22 strictly correlated electrons in a dome-shaped dot with a power-law core

In the continuous plane, 22 electrons have a density ρ that is the sum of a part ∝ (1 + r²/4)⁻⁴, holding 4, and a part ∝ (1 − r²/100)² for r < 10, holding 18. Pairs at distance d repel with w = 1/d. V is the least mean repulsion of any plan, a joint distribution of the 22 positions with density ρ.

Bounds on V and on integrals are rounded outwards (lower ones down, upper ones up), and percentages come from the printed numbers unless stated otherwise. The tangent's constant term is rounded down.

For a closed-form bound, project each position stereographically to a unit vector X in three dimensions, with r = 2.7 on the equator. Then 1/d = cc′/|X − X′| for c² = 5.4/(7.29 + r²). By its tangent in |X − X′|² near 1.45², 1/|X − X′| is at least 0.7064 + 0.328 X·X′. The pair sums are squares of Σc and ΣcX less self-terms, and a mean square is at least the squared mean. With ∫ρc ≥ 11.62, ∫ρc² ≤ 6.901 and |∫ρcX| ≥ 0.50, this gives V ≥ ½[0.7064(11.62² − 6.901) + 0.328(0.50² − 6.901)] ≥ 44.1.

Upper bounds. The mean number N(r) within r is 1, 2, … at r = 0.567, 0.862, 1.15, 1.45, 1.79, 2.16, 2.53, 2.89, 3.24, 3.57, 3.90, 4.23, 4.55, 4.87, 5.20, 5.54, 5.90, 6.28, 6.71, 7.21, 7.86. Cut ρ into 2200 thin annuli of equal weight, deal them into 100 equally likely configurations, optimize each one's angles and rotate it at random. Placing electrons at N(r) = t, 1 + t, 2 + t, … for 0 < t < 1 gives V ≤ 51.792, the zigzag t, 2 − t, 2 + t, 4 − t, 4 + t, … gives 51.718, and annealing the deal gives 51.666 (13 s).

Lower bounds. Suppose w ≥ g = u(r) + u(r′) + Σ_{l≤L} K_l(r, r′) cos lθ at all radii and mutual angles θ, where each kernel K_l is positive semidefinite. Summed over all pairs and self-pairs, its term is a sum of squared multipole moments, which average at least those of ρ (zero for l > 0). So V ≥ 21∫ρu + ½∬ρρK₀ − ½Σ∫ρK_l(r, r). A semidefinite program finds g in 22 radial splines, and interval arithmetic checks it everywhere, lowering it slightly where needed. Gaps to the best plan are relative to its repulsion:
L | unknowns | V ≥ | gap | time | g at r = r′ = 3.9
0 | 253 | 36.989 | 28% | 4 s | 0.128
1 | 506 | 46.250 | 10% | 6 s | 0.181 + 0.079 cos θ
2 | 759 | 49.438 | 4.3% | 10 s | 0.212 + 0.124 cos θ + 0.040 cos 2θ
3 | 1012 | 50.729 | 1.8% | 10 s | 0.232 + 0.154 cos θ + 0.064 cos 2θ + 0.022 cos 3θ
4 | 1265 | 51.270 | 0.77% | 14 s | 0.246 + 0.176 cos θ + 0.082 cos 2θ + 0.036 cos 3θ + 0.012 cos 4θ
6 | 1771 | 51.592 | 0.14% | 26 s | 0.261 + 0.201 cos θ + 0.102 cos 2θ + 0.052 cos 3θ + 0.025 cos 4θ + 0.010 cos 5θ + 0.003 cos 6θ
8 | 2277 | 51.627 | 0.075% | 33 s | 0.265 + 0.207 cos θ + 0.107 cos 2θ + 0.057 cos 3θ + 0.028 cos 4θ + 0.013 cos 5θ + 0.005 cos 6θ + 0.001 cos 7θ
12 | 3289 | 51.628 | 0.074% | 58 s | 0.265 + 0.207 cos θ + 0.107 cos 2θ + 0.056 cos 3θ + 0.028 cos 4θ + 0.013 cos 5θ + 0.005 cos 6θ + 0.001 cos 7θ
Terms of g under 0.0005 in size are left out.

So 51.628 ≤ V ≤ 51.666. What follows is uncertified. In the best plan, multipole fluctuations account for 4% of the unrounded gap (l = 0), 4% (l = 1), 5% (l = 2), 4% (l = 3) and 3% (l = 5). The rest is any other l, w − g on the plan's pairs, and discretization.

The bound's derivative approximates the Kantorovich potential v = δV/δρ; a trap −v would balance the repulsion. The last three columns are averages over the best plan, for an electron at r and for the count within r:
r | N(r) | ρ | v − v(8.8) | r² × outward force | distance to nearest neighbour | count's variance
0.24 | 0.20 | 1.1 | 6.00 | 0.04 | 1.1 | 0.2
0.43 | 0.61 | 0.97 | 5.85 | 0.20 | 1.1 | 0.2
1.1 | 2.84 | 0.50 | 4.97 | 1.69 | 1.2 | 0.3
1.9 | 5.30 | 0.23 | 3.96 | 3.98 | 1.6 | 0.4
2.7 | 7.48 | 0.16 | 3.18 | 6.18 | 1.9 | 0.9
3.5 | 9.78 | 0.14 | 2.57 | 8.65 | 2.3 | 0.7
4.3 | 12.23 | 0.12 | 2.04 | 11.55 | 2.6 | 0.9
5 | 14.40 | 0.097 | 1.62 | 14.36 | 2.9 | 0.4
5.8 | 16.74 | 0.076 | 1.18 | 17.46 | 3.1 | 0.7
6.7 | 18.99 | 0.052 | 0.752 | 19.72 | 3.5 | 0.4
8.2 | 21.37 | 0.018 | 0.183 | 21.61 | 4.2 | 0.3
8.8 | 21.79 | 0.0088 | 0 | 21.98 | 4.5 | 0.2

How closely the rounded series for g follow w at r = r′ = 3.9 (rounded and not yet lowered, they can slightly exceed it):
θ | w | L = 1 | L = 2 | L = 4 | L = 12
15° | 0.982 | 0.257 | 0.366 | 0.518 | 0.614
30° | 0.495 | 0.249 | 0.339 | 0.433 | 0.467
45° | 0.335 | 0.237 | 0.300 | 0.333 | 0.335
60° | 0.256 | 0.221 | 0.254 | 0.251 | 0.257
75° | 0.211 | 0.201 | 0.209 | 0.201 | 0.212
90° | 0.181 | 0.181 | 0.172 | 0.176 | 0.181
105° | 0.162 | 0.161 | 0.145 | 0.161 | 0.161
120° | 0.148 | 0.142 | 0.130 | 0.147 | 0.148
150° | 0.133 | 0.113 | 0.125 | 0.129 | 0.132
180° | 0.128 | 0.102 | 0.128 | 0.128 | 0.128

Each program's dual is a relaxed pair distribution. In any plan 22 + 2⟨Σ_{i<j} cos lθ⟩ is a mean square, but these distributions need to keep it nonnegative only for l ≤ L:
l | L = 1 | L = 2 | L = 4 | L = 12 | plan
1 | 0.3 | 0.1 | 0.3 | 0.2 | 0.2
2 | −428 | 1.6 | 0.6 | 1.2 | 0.9
3 | 83 | −401 | 2.8 | 0.6 | 0.3
4 | 450 | 105 | 3 | 7 | 6
5 | −75 | 52 | −290 | 3 | 4
6 | −371 | 392 | 119 | 29 | 41